Classical spins with compass and Dzyaloshinskii–Moriya terms on the square bilayer, with J₁, K₁, D₁, J₁′ and K₁′

The infinite square bilayer consists of the integer points (x, y, z) with z = 0 or 1, with metric R² = x² + y² + z². Each site has a classical unit vector S in three dimensions, and each pair of class 1 has the energy J₁ S·S′ + K₁(n·S)(n·S′) + D₁ n·(S×S′) and each pair of class 1′ has the energy J₁′ S·S′ + K₁′(n·S)(n·S′). For the separation (x, y, z) from S to S′, n is the shortest integer vector along it.

class | R² | example | pairs per site
1 | 1 | (0,0,0) to (1,0,0), Δz = 0 | 2
1′ | 1 | (0,0,0) to (0,0,1), Δz = ±1 | 1/2

Bound the ground-state energy per site, E₀, for (J₁, K₁, D₁, J₁′, K₁′) = (5, 3, 1, −1, −2), (−3, 4, −4, −2, 3), (−2, 6, −1, 2, 3) and (−5, 3, 1, −1, 3).

Decimal bounds are rounded outwards (lower ones down, upper ones up). Gaps come from the printed bounds.

The Luttinger–Tisza method relaxes |S| = 1 on every site to ⟨|S|²⟩ = 1 on average. The energy is then a quadratic form in Fourier modes, so E₀ ≥ min λ(k), where λ is the lowest eigenvalue of Λ = ½ Σ M e^(ik·r), summed over the separations r from one sublattice to another, with M the matrix of a bond S·MS′. Here k·r = ux + vy, and the sublattices are those of (0,0,0) and (0,0,1). The nonzero upper entries are
Λ(1x,1x) = Λ(2x,2x) = J₁(cos u + cos v) + K₁ cos u
Λ(1x,1z) = Λ(2x,2z) = −D₁ i sin v
Λ(1x,2x) = Λ(1y,2y) = (1/2)J₁′
Λ(1y,1y) = Λ(2y,2y) = J₁(cos u + cos v) + K₁ cos v
Λ(1y,1z) = Λ(2y,2z) = D₁ i sin u
Λ(1z,1z) = Λ(2z,2z) = J₁(cos u + cos v)
Λ(1z,2z) = (1/2)J₁′ + (1/2)K₁′

Symmetric points of the zone, with some exact eigenvalues, are:
k₁ = (0°, 0°): (4J₁ − J₁′ − K₁′)/2, (4J₁ + 2K₁ − J₁′)/2 (×2), (4J₁ + J₁′ + K₁′)/2, (4J₁ + 2K₁ + J₁′)/2 (×2)
k₂ = (180°, 0°): (−2K₁ − J₁′)/2, (−J₁′ − K₁′)/2, (J₁′ − 2K₁)/2, (2K₁ − J₁′)/2, (J₁′ + K₁′)/2, (2K₁ + J₁′)/2
k₃ = (180°, 180°): (−4J₁ − 2K₁ − J₁′)/2 (×2), (−4J₁ − J₁′ − K₁′)/2, (J₁′ − 4J₁ − 2K₁)/2 (×2), (J₁′ + K₁′ − 4J₁)/2

For (5, 3, 1, −1, −2), the largest singular value of M is 8 in class 1 and 3 in class 1′, so term by term E₀ ≥ −2·8 − (1/2)·3 = −35/2.
In floating point, λ = 17/2, −7/2, −27/2 at the symmetric points. The least found is −27/2, at k₃. A grid of N steps along each reciprocal period misses at most B(2π/N)²/8, where B sums bounds on Λ's second derivatives in those phases. With B = 16, the grids N = 8, 64, 8192 (refined only where needed, in interval arithmetic) each have the least λ = −27/2, and so prove E₀ ≥ −14.8, −13.520, −13.5001.
Collinear spins with periods (1,1,0), (1,−1,0), pointing along [1,0,0] at (0,0,0), (0,0,1); [−1,0,0] at (1,0,0), (1,0,1), have energies per site, coupling by coupling, of (−10, −3, 0, −1/2, 0) and E = −27/2. So −13.5001 ≤ E₀ ≤ −27/2. Relative to the size of the upper bound, the gaps were 30% (terms) and 0.00074% (Luttinger–Tisza, all from the grid and rounding).

For (−3, 4, −4, −2, 3), the largest singular value of M is 5 in class 1 and 2 in class 1′, so term by term E₀ ≥ −2·5 − (1/2)·2 = −11.
Here λ = −13/2, −5, 1 at the symmetric points. The least found is −7.1978, at k = (53.3°, 53.3°). With B = 14, the grids N = 8, 64, 8192 have the least λ = −7.1332, −7.1910, −7.1978, and so prove E₀ ≥ −8.3, −7.208, −7.1979, in 0.1 s. The eigenvector there is elliptical, with axis ratio 0.91 on the first sublattice.
Coplanar spins, optimized in the 26-site cell with periods (1,1,0), (−6,7,0) (directions not listed), have energies (−3.4043, 1.0871, −4.6499, −1, 0.7813) and E ≤ −7.1858. So −7.1979 ≤ E₀ ≤ −7.1858. The gaps were 53% (terms) and 0.17% (Luttinger–Tisza).

For (−2, 6, −1, 2, 3), the largest singular value of M is 4 in class 1 and 5 in class 1′, so term by term E₀ ≥ −2·4 − (1/2)·5 = −21/2.
Here λ = −13/2, −7, −3 at the symmetric points. The least found is −7, at k₂. With B = 8, the grids N = 8, 64, 8192 each have the least λ = −7, and so prove E₀ ≥ −7.62, −7.0097, −7.0001.
Collinear spins with periods (1,0,0), (0,2,0), pointing along [0,−1,0] at (0,0,0), (0,1,1); [0,1,0] at (0,1,0), (0,0,1), have energies (0, −6, 0, −1, 0) and E = −7. So −7.0001 ≤ E₀ ≤ −7. The gaps were 50% (terms) and 0.0014% (Luttinger–Tisza, all from the grid and rounding).

For (−5, 3, 1, −1, 3), the largest singular value of M is √26 in class 1 and 2 in class 1′, so term by term E₀ ≥ −2·√26 − (1/2)·2 ≥ −11.20.
Here λ = −11, −7/2, 13/2 at the symmetric points. The least found is −11, at k₁. With B = 12, the grids N = 8, 64, 8192 each have the least λ = −11, and so prove E₀ ≥ −11.93, −11.015, −11.0001.
Collinear spins with periods (1,0,0), (0,1,0), pointing along [0,0,−1] at (0,0,0); [0,0,1] at (0,0,1), have energies (−10, 0, 0, 1/2, −3/2) and E = −11. So −11.0001 ≤ E₀ ≤ −11. The gaps were 1.8% (terms) and 0.00091% (Luttinger–Tisza, all from the grid and rounding).